Lehmann's bounds on three ¹Σ⁺ levels of FH⁸⁺ at R = 0.4 bohr

Two electrons move in the continuum around fixed nuclei: F and H are a distance R apart, where R = 0.4. In atomic units Ĥ = h₁ + h₂ + 1/r₁₂, with h = −∇²/2 − 9/r_F − 1/r_H. Energies omit the nuclear repulsion, 9/0.4 = 22.5. The point group is C∞v, of whose rotations about the z axis only multiples of 45° are used to sort the states. In the sector ¹Σ⁺ (totally symmetric), the levels are E₀ ≤ E₁ ≤ …, with each multiplet counted once. Enclose the lowest few together.

Energy bounds are rounded outwards (lower ones and ρ down, upper ones up), and certified gaps are rounded up. Heights above E₀ and their percentages come from the printed bounds.

The states of h below −4.5 are counted by the eigenvalues above 1 of its Birman–Schwinger kernel. Expanding that in 1300 Sturmians, with a bound on the rest, shows that eigenvalue number 15 is at most 0.844, so there are only 14: 6×σ + 3×π + δ. Gaussian orbitals |i⟩ approximate those, and 5×σ + 3×π + δ more, marked °, allow for correlation. Bounds on their residuals prove h ≥ Σ eᵢ|i⟩⟨i| − 4.5(1 − P), where P projects on all 27. These are the main ones used below, with their radius about the centre of charge, their mean inverse distance from each kind of centre (which shows where they sit) and their e:

orbital | √⟨r²⟩ | ⟨1/r_F⟩ | ⟨1/r_H⟩ | e
1σ | 0.196 | 9.00 | 2.52 | −43.009
2σ | 0.558 | 2.48 | 3.17 | −13.041
3σ | 0.687 | 2.32 | 1.31 | −11.415
4σ | 1.1 | 1.15 | 1.26 | −5.679
5σ | 1.3 | 1.10 | 1.25 | −5.678
6σ | 1.5 | 1.05 | 0.73 | −5.216
7σ° | 1.1 | 1.83 | 2.37 | −1.557

Without repulsion a configuration has its bare energy, the sum of its e. A state with an electron outside P is only known to lie above −43.009 − 4.5 = −47.509, a ceiling on every bound from these orbitals. Bazley's projection restores part of the repulsion: by Cauchy–Schwarz, 1/r₁₂ is at least the operator that is (Q r₁₂ Q)⁻¹ on a set Q of configurations and 0 elsewhere, so that replacement lowers every level.

Alone in Q, a configuration is lifted by 1/⟨r₁₂⟩, which is less than its true ⟨1/r₁₂⟩, while the others stay at their bare energies. The lowest few are:

sector | configuration | bare | ⟨r₁₂⟩ | bare + 1/⟨r₁₂⟩ | ⟨1/r₁₂⟩
¹Σ⁺ | (1σ)² | −43.009 − 43.009 = −86.018 | 0.2429 | −81.90 | 5.63
¹Σ⁺ | 1σ 2σ | −43.009 − 13.041 = −56.050 | 0.5418 | −54.20 | 2.51
¹Σ⁺ | 1σ 3σ | −43.009 − 11.415 = −54.424 | 0.6369 | −52.85 | 2.21
¹Σ⁺ | 1σ 4σ | −43.009 − 5.679 = −48.688 | 1.056 | −47.74 | 1.16
¹Σ⁺ | 1σ 5σ | −43.009 − 5.678 = −48.687 | 1.265 | −47.90 | 1.09
¹Σ⁺ | 1σ 6σ | −43.009 − 5.216 = −48.225 | 1.402 | −47.51 | 1.02
¹Σ⁺ | 1σ 7σ° | −43.009 − 1.557 = −44.566 | 0.8977 | −43.45 | 1.86

That projection supplies a ρ ≤ Eₙ. Take the lowest n Ritz functions ψ of K correlated Gaussians, with upper bounds λ and residuals r = (Ĥ − λ)ψ. If their matrix of (Ĥ − x)(Ĥ − ρ) has k negative eigenvalues, then at least k levels lie between x and ρ, so Eₙ₋ₖ > x. That is Lehmann's bound. Even with half its kinetic energy, h is certified to stay above −85. So with T the electrons' kinetic energy and any s > 0, Ĥ + c ≥ (T + s)/2 for c = 170 + s/2. Dividing the product by Ĥ + c gives a weighted bound, in which (ρ + c)μ takes the place of ‖r‖² when x is near λ, for a certified μ ≥ 2⟨r|(T + s)⁻¹|r⟩. For comparison, "one by one" estimates the gap from applying that to single functions from the top down, each taking as its ρ the better of the result for the level above and Bazley's bound on it.

¹Σ⁺ has 11·12/2 (σ⊗σ) + 6·7/2 (π⊗π) + 2·3/2 (δ⊗δ) = 90 configurations. With Q made from the lowest orbitals:

orbitals | size of Q | E₀ ≥ | E₁ ≥ | E₂ ≥ | E₃ ≥
1 | 1 | −81.901 | −56.050 | −54.424 | −48.688
2 | 3 | −81.848 | −54.424 | −54.175 | −48.688
4 | 4 | −81.838 | −54.424 | −54.169 | −48.688
5 | 7 | −81.751 | −54.169 | −52.779 | −48.688
7 | 16 | −81.737 | −54.090 | −52.775 | −48.225
14 | 28 | −81.711 | −54.086 | −52.703 | −47.857
19 | 56 | −81.539 | −53.927 | −52.548 | −47.725
27 | 90 | −80.920 | −53.754 | −52.393 | −47.674

Take n = 3, ρ = −47.68, s = 50 and c = 195. In brackets is each Ritz value's gap to its weighted lower bound, with both rounded outwards:

K | λ₀ | λ₁ | λ₂ | seconds
12 | −80.391 (1.751) | −53.016 (25.382) | −51.856 (21.867) | 0.5
24 | −80.510 (0.381) | −53.582 (4.843) | −52.265 (3.099) | 0.9
48 | −80.538 (0.039) | −53.661 (0.547) | −52.317 (0.401) | 2.3
96 | −80.5419 (0.0034) | −53.669 (0.046) | −52.322 (0.044) | 6.3
192 | −80.54224 (0.00032) | −53.6703 (0.0046) | −52.3234 (0.0045) | 22
384 | −80.542261 (0.000030) | −53.67043 (0.00070) | −52.32351 (0.00067) | 84

At K = 384, the certified gaps compare with the estimates from the matrix's diagonal alone:

level | ‖r‖²/(ρ − λ) | unweighted gap | μ(ρ + c)/(ρ − λ) | weighted gap | one by one
E₀ | 30.7/32.862261 ≈ 0.93 | 0.95 | 6.26×10⁻⁶·147.32/32.862261 ≈ 2.8×10⁻⁵ | 0.000030 | 3.3×10⁻⁵
E₁ | 28.3/5.99043 ≈ 4.7 | 6.1 | 2.82×10⁻⁵·147.32/5.99043 ≈ 0.00069 | 0.00070 | 0.0030
E₂ | 34.1/4.64351 ≈ 7.3 | 6.0 | 2.08×10⁻⁵·147.32/4.64351 ≈ 0.00066 | 0.00067 | 0.00066

level | leading configurations (uncertified) | best enclosure | height above E₀
E₀ | (1σ)² over 99% | [−80.542291, −80.542261] | —
E₁ | 1σ 2σ 98% | [−53.67113, −53.67043] | [26.871131, 26.871861] (±0.0014%)
E₂ | 1σ 3σ 98% | [−52.32418, −52.32351] | [28.218081, 28.218781] (±0.0012%)